Ising model on the triangular bilayer, with J₁, J₁′, J₂, J₃ and h

The infinite triangular bilayer consists of the integer points (x, y, z) with z = 0 or 1, with metric R² = x² + xy + y² + z². Each site has a spin σ = ±1, and H = Σ J σᵢσⱼ − Σ h σᵢ, counting each pair once, with couplings labelled by symmetry class.

class | R² | example | pairs per site
1 | 1 | (0,0,0) to (1,0,0), Δz = 0 | 3
1′ | 1 | (0,0,0) to (0,0,1), Δz = ±1 | 1/2
2 | 2 | (0,0,0) to (1,0,1) | 3
3 | 3 | (0,0,0) to (1,1,0) | 3

Bound the ground-state energy per site, E₀, for (J₁, J₁′, J₂, J₃, h) = (−20, 15, 8, 20, 59), (−4, 2, 2, 4, 9), (2, −1, −1, 1, 8), (3, 1, 1, 1, 22), (4, 2, 2, −1, 35) and (12, 7, −4, −4, 1).

With spatial averages M = ⟨σ⟩ and C = ⟨σᵢσⱼ⟩, the energy per site is E = 3J₁C₁ + (1/2)J₁′C₁′ + 3J₂C₂ + 3J₃C₃ − hM. An inequality that holds in every state of a small cluster can be averaged over all the cluster's symmetry images. That makes it a linear constraint on these moments in any configuration, periodic or not. Below, a, b, c, … are the values on a cluster's sites, in order, and brackets give the classes of their pairs. Each step adds a constraint that the last optimum violates, and minimizes E again. The steps were picked from a wider search, with the final certificate known.

For (−20, 15, 8, 20, 59), E = −59M − 60C₁ + (15/2)C₁′ + 24C₂ + 60C₃. Term by term, E ≥ −421/2 at the moments (M, C₁, C₁′, C₂, C₃) = (1, 1, −1, −1, −1).
On the pair a (0,0,0), b (1,1,0) [in class 3], L₁ = ⟨(1−a)(1−b)⟩ = 1 − 2M + C₃ ≥ 0. It was −2 at the last optimum; now linear programming gives E ≥ −303/2 at (0, 1, −1, −1, −1).
On the triangle a (0,0,0), b (1,0,0), c (1,1,0) [ab, bc in class 1; ac in 3], ⟨(a−b+c)²⟩ = 3 − 4C₁ + 2C₃ ≥ 1, as the sum is odd, so L₂ = 1 − 2C₁ + C₃ ≥ 0. It was −2; now E ≥ −183/2 at (0, 0, −1, −1, −1).
On (0,0,0), (1,1,0), (1,0,1) [ac, bc in 2; ab in 3], (a+b+c)² ≥ 1 gives L₃ = 1 + 2C₂ + C₃ ≥ 0. It was −2; now E ≥ −181/2 at (1, 1, −1, −1, 1).
On (0,0,0), (1,0,1) [in class 2], L₄ = ⟨(1−a)(1−b)⟩ = 1 − 2M + C₂ ≥ 0. It was −2; now E ≥ −451/6 at (1/3, 1/3, −1, −1/3, −1/3).
On (0,0,0), (0,0,1) [in class 1′], L₅ = ⟨(1−a)(1−b)⟩ = 1 − 2M + C₁′ ≥ 0. It was −2/3; now E ≥ −421/6 at (1/3, 1/3, −1/3, −1/3, −1/3).
On the tetrahedron a (1,−1,0), b (−1,0,0), c (0,1,0), d (0,0,1) [ad, bd, cd in 2; ab, ac, bc in 3], ⟨(a+b+c+d−1)²⟩ = 5 − 8M + 6C₂ + 6C₃ ≥ 1, so L₆ = 2 − 4M + 3C₂ + 3C₃ ≥ 0. It was −4/3; now E ≥ −119/2 at (1/2, 1/2, 0, 0, 0).
On the centred triangle a (1,−1,0), b (−1,0,0), c (0,0,0), d (0,1,0) [ac, bc, cd in 1; ab, ad, bd in 3], ⟨(a+b−c+d−1)²⟩ = 5 − 4M − 6C₁ + 6C₃ ≥ 1, so L₇ = 2 − 2M − 3C₁ + 3C₃ ≥ 0. It was −1/2; now E ≥ −341/6 at (1/3, 5/9, −1/3, −1/3, 1/9).
The certificate is E + 341/6 = 22L₂ + 2L₄ + (15/2)L₅ + (22/3)L₆ + (16/3)L₇, in which no term is negative. From above, a search of periodic cells suggests σ = −1 only where y + 3z ≡ 0, 1 mod 6 (12-site cell). Per cell 8 of 36, 4 of 6, 24 of 36 and 16 of 36 pairs are antiparallel, which matches the optimum, so E₀ = −341/6.
Relative to the ordering energy (a uniformly random configuration’s energy minus this one’s), 341/6, the gap went 270%, 167%, 61%, 59%, 32%, 23%, 4.7%, 0, and dropping one constraint reopens it to 15% (L₂), 4.7% (L₄), 8.8% (L₅), 6.5% (L₆) or 4.7% (L₇). For general couplings the multipliers are (J₁′ + 6J₂ − 4J₁ − 2J₃ − h)/2 on L₂, (h − 2J₁ − J₁′ − 4J₃)/2 on L₄, J₁′/2 on L₅, (2J₁ + J₁′ + 6J₂ + 4J₃ − h)/6 on L₆ and (J₁ − J₁′ − 6J₂ + 2J₃ + h)/3 on L₇. Varying h alone, the proof holds for 55 ≤ h ≤ 103. Below 55 the structure is beaten by σ = −1 only where y + 2z ≡ 0, 1 mod 4 (8-site cell), with moments (0, 1/3, −1, −1/3, −1/3). Above 103 it is beaten by σ = +1 everywhere, with moments (1, 1, 1, 1, 1).

For (−4, 2, 2, 4, 9), E = −9M − 12C₁ + C₁′ + 6C₂ + 12C₃. With L₁ to L₇, E ≥ −11 at (0, 1/3, −1, −1/3, −1/3).
The certificate is E + 11 = (21/4)L₂ + (3/4)L₃ + L₅ + (3/2)L₆ + (1/2)L₇. Take σ = −1 only where y + 2z ≡ 0, 1 mod 4 (8-site cell). Per cell 8 of 24, 4 of 4, 16 of 24 and 16 of 24 pairs are antiparallel, which matches the optimum, so E₀ = −11.
Relative to the ordering energy, 11, dropping one constraint reopens the gap to 19% (L₂), 3.0% (L₅) or 6.8% (L₆). Dropping just L₃ or L₇ costs nothing. The simpler choice of σ = −1 only where y + z ≡ 0 mod 3 (6-site cell) has moments (1/3, 1/9, −1/3, 1/9, −1/3), so the certificate's nonzero terms are L₂ = 4/9 and L₃ = 8/9, and it lies (21/4)·(4/9) + (3/4)·(8/9) = 3 above the lower bound.

For (2, −1, −1, 1, 8), E = −8M + 6C₁ − (1/2)C₁′ − 3C₂ + 3C₃. With L₁ to L₇, E ≥ −29/2 at (1, −1, 1, 1, 1).
On (0,0,0), (1,0,0) [in class 1], L₈ = ⟨(1−a)(1−b)⟩ = 1 − 2M + C₁ ≥ 0. It was −2; now E ≥ −25/2 at (0, −1, 1, 1, −1).
On the sites of L₃, (a+b−c)² ≥ 1 gives L₉ = 1 − 2C₂ + C₃ ≥ 0. It was −2; now E ≥ −55/6 at (0, −1, 1, 1/9, −7/9).
On (0,0,0), (1,0,0), (0,1,0) [all pairs in class 1], (a+b+c)² ≥ 1 gives L₁₀ = 1 + 3C₁ ≥ 0. It was −2; now E ≥ −43/6 at (1/3, −1/3, 1, 1/3, −1/3).
On (0,0,0), (1,0,0), (0,0,1) [ab in 1; ac in 1′; bc in 2], (a+b−c)² ≥ 1 gives L₁₁ = 1 + C₁ − C₁′ − C₂ ≥ 0. It was −2/3; now E ≥ −41/6 at (1/3, −1/3, 1/3, 1/3, −1/3).
On the rhombus a (0,0,0), b (1,0,0), c (0,1,0), d (1,1,0) [ab, ac, bc, bd, cd in 1; ad in 3], ⟨(a+b+c+d−1)²⟩ = 5 − 8M + 10C₁ + 2C₃ ≥ 1, so L₁₂ = 2 − 4M + 5C₁ + C₃ ≥ 0. It was −4/3; now E ≥ −23/4 at (1/2, 0, 1/2, 1/2, 0).
On the sites of L₆, ⟨(a+b+c−d−1)²⟩ = 5 − 4M − 6C₂ + 6C₃ ≥ 1, so L₁₃ = 2 − 2M − 3C₂ + 3C₃ ≥ 0. It was −1/2; now E ≥ −119/22 at (5/11, −1/11, 3/11, 7/11, 3/11).
On a (0,0,0), b (1,0,0), c (0,1,0), d (1,1,0), e (1,0,1) [ab, ac, bc, bd, cd in 1; be in 1′; ae, ce, de in 2; ad in 3], ⟨(a+b+c+d−e−2)²⟩ = 9 − 12M + 10C₁ − 2C₁′ − 6C₂ + 2C₃ ≥ 1, so L₁₄ = 4 − 6M + 5C₁ − C₁′ − 3C₂ + C₃ ≥ 0. It was −12/11; now E ≥ −5 at (1/2, 0, 0, 1/3, 0).
The certificate is E + 5 = (3/8)L₁ + (3/8)L₈ + (5/8)L₁₂ + (1/2)L₁₃ + (1/2)L₁₄. Take σ = −1 only at (0,0,0), (0,1,1), with periods (2,0,0), (0,2,0) (8-site cell). Per cell 12 of 24, 2 of 4, 8 of 24 and 12 of 24 pairs are antiparallel, which matches the optimum, so E₀ = −5.
Relative to the ordering energy, 5, the gap went 190%, 150%, 83%, 43%, 37%, 15%, 8.2%, 0, and dropping one constraint reopens it to 1.4% (L₁), 17% (L₁₂), 4.9% (L₁₃) or 8.2% (L₁₄). Dropping just L₈ costs nothing. As C₃ = (3/4)L₁ − (5/4)L₈ + (1/4)L₁₂, any configuration within ε of E₀ has −(10/3)ε ≤ C₃ ≤ 2ε.

For (3, 1, 1, 1, 22), E = −22M + 9C₁ + (1/2)C₁′ + 3C₂ + 3C₃. With L₁ to L₁₄, E ≥ −11 at (1/2, 0, 0, 0, 0).
On the sites of L₁₄, ⟨(a+b+c+d+e−2)²⟩ = 9 − 20M + 10C₁ + 2C₁′ + 6C₂ + 2C₃ ≥ 1, so L₁₅ = 4 − 10M + 5C₁ + C₁′ + 3C₂ + C₃ ≥ 0. It was −1; now E ≥ −21/2 at (1/2, 0, 1, 0, 0).
The certificate is E + 21/2 = 2L₁ + (3/2)L₄ + 4L₈ + (1/2)L₁₂ + (1/2)L₁₅. Take σ = −1 only at (0,0,0), (0,0,1), with periods (2,0,0), (0,2,0) (8-site cell). Per cell 12 of 24, 0 of 4, 12 of 24 and 12 of 24 pairs are antiparallel, which matches the optimum, so E₀ = −21/2.
Relative to the ordering energy, 21/2, the gap went 4.8%, 0, and dropping one constraint reopens it to 2.5% (L₁), 1.9% (L₈) or 4.8% (L₁₅). Dropping just L₄ or L₁₂ costs nothing. For general couplings the multipliers are (18J₃ + h − 6J₁ − 6J₂)/8 on L₁, (6J₂ − 3J₁′)/2 on L₄, (5h − 6J₁ − 30J₂ − 30J₃)/8 on L₈, (6J₁ − 4J₁′ + 6J₂ + 6J₃ − h)/8 on L₁₂ and J₁′/2 on L₁₅. Varying h alone, the proof holds for 78/5 ≤ h ≤ 26.

For (4, 2, 2, −1, 35), E = −35M + 12C₁ + C₁′ + 6C₂ − 3C₃. With L₁ to L₁₅, E ≥ −41/2 at (1/2, 0, 0, 0, 1).
On a (0,0,0), b (1,0,0), c (0,1,0), d (0,0,1), e (1,0,1) [ab, ac, bc, de in 1; ad, be in 1′; ae, bd, cd, ce in 2], ⟨(a+b+c+d+e−2)²⟩ = 9 − 20M + 8C₁ + 4C₁′ + 8C₂ ≥ 1, so L₁₆ = 2 − 5M + 2C₁ + C₁′ + 2C₂ ≥ 0. It was −1/2; now E ≥ −101/5 at (3/5, 1/5, 1/5, 1/5, 1).
On a (0,0,0), b (1,0,0), c (0,1,0), d (0,0,1), e (1,0,1), f (0,1,1) [ab, ac, bc, de, df, ef in 1; ad, be, cf in 1′; ae, af, bd, bf, cd, ce in 2], ⟨(a+b+c+d+e+f−3)²⟩ = 15 − 36M + 12C₁ + 6C₁′ + 12C₂ ≥ 1, so L₁₇ = 7 − 18M + 6C₁ + 3C₁′ + 6C₂ ≥ 0. It was −4/5; now E ≥ −20 at (2/3, 1/3, 1/3, 1/3, 1).
The certificate is E + 20 = (9/2)L₄ + (1/4)L₅ + (21/2)L₈ + (1/4)L₁₇ + 3(1 − C₃). Take σ = −1 only at (0,0,0), with periods (1,1,0), (−1,2,0) (6-site cell). Per cell 6 of 18, 1 of 3, 6 of 18 and 0 of 18 pairs are antiparallel, which matches the optimum, so E₀ = −20.
Relative to the ordering energy, 20, the gap went 2.5%, 1.0%, 0, and dropping one constraint reopens it to 15% (L₄), 1.7% (L₅), 10% (L₈) or 1.0% (L₁₇). As C₁′ = 1/3 − L₄ + (1/2)L₅ − L₈ + (1/6)L₁₇, any configuration within ε of E₀ has 1/3 − (2/9)ε ≤ C₁′ ≤ 1/3 + 2ε.

For (12, 7, −4, −4, 1), E = −M + 36C₁ + (7/2)C₁′ − 12C₂ − 12C₃. With L₁ to L₁₇, E ≥ −79/2 at (0, −1/3, −1, 1, 1).
On (0,0,0), (0,1,0), (1,0,1) [ab in 1; ac, bc in 2], (a+b−c)² ≥ 1 gives L₁₈ = 1 + C₁ − 2C₂ ≥ 0. It was −4/3; now E ≥ −63/2 at (0, −1/3, −1, 1/3, 1).
The certificate is E + 63/2 = (1/2)L₅ + 10L₁₀ + 6L₁₈ + 3(1 + C₁′) + 12(1 − C₃). Take σ = −1 only at (0,0,0), (1,0,1), (0,1,1), with periods (1,1,0), (−1,2,0) (6-site cell). Per cell 12 of 18, 3 of 3, 6 of 18 and 0 of 18 pairs are antiparallel, which matches the optimum, so E₀ = −63/2.
Relative to the ordering energy, 63/2, the gap went 25%, 0, and dropping one constraint reopens it to 0.63% (L₅), 62% (L₁₀) or 25% (L₁₈). For general couplings the multipliers are h/2 on L₅, (2J₁ + J₂)/2 on L₁₀, −3J₂/2 on L₁₈, (J₁′ − h)/2 on (1 + C₁′) and −3J₃ on (1 − C₃). Varying h alone, the proof holds for 0 ≤ h ≤ 7. Above 7 the structure is beaten by σ = −1 only where x − y − z ≡ 0 mod 3 (6-site cell), with moments (1/3, −1/3, −1/3, 1/3, 1).

The searches whose results were kept took 0.5 s.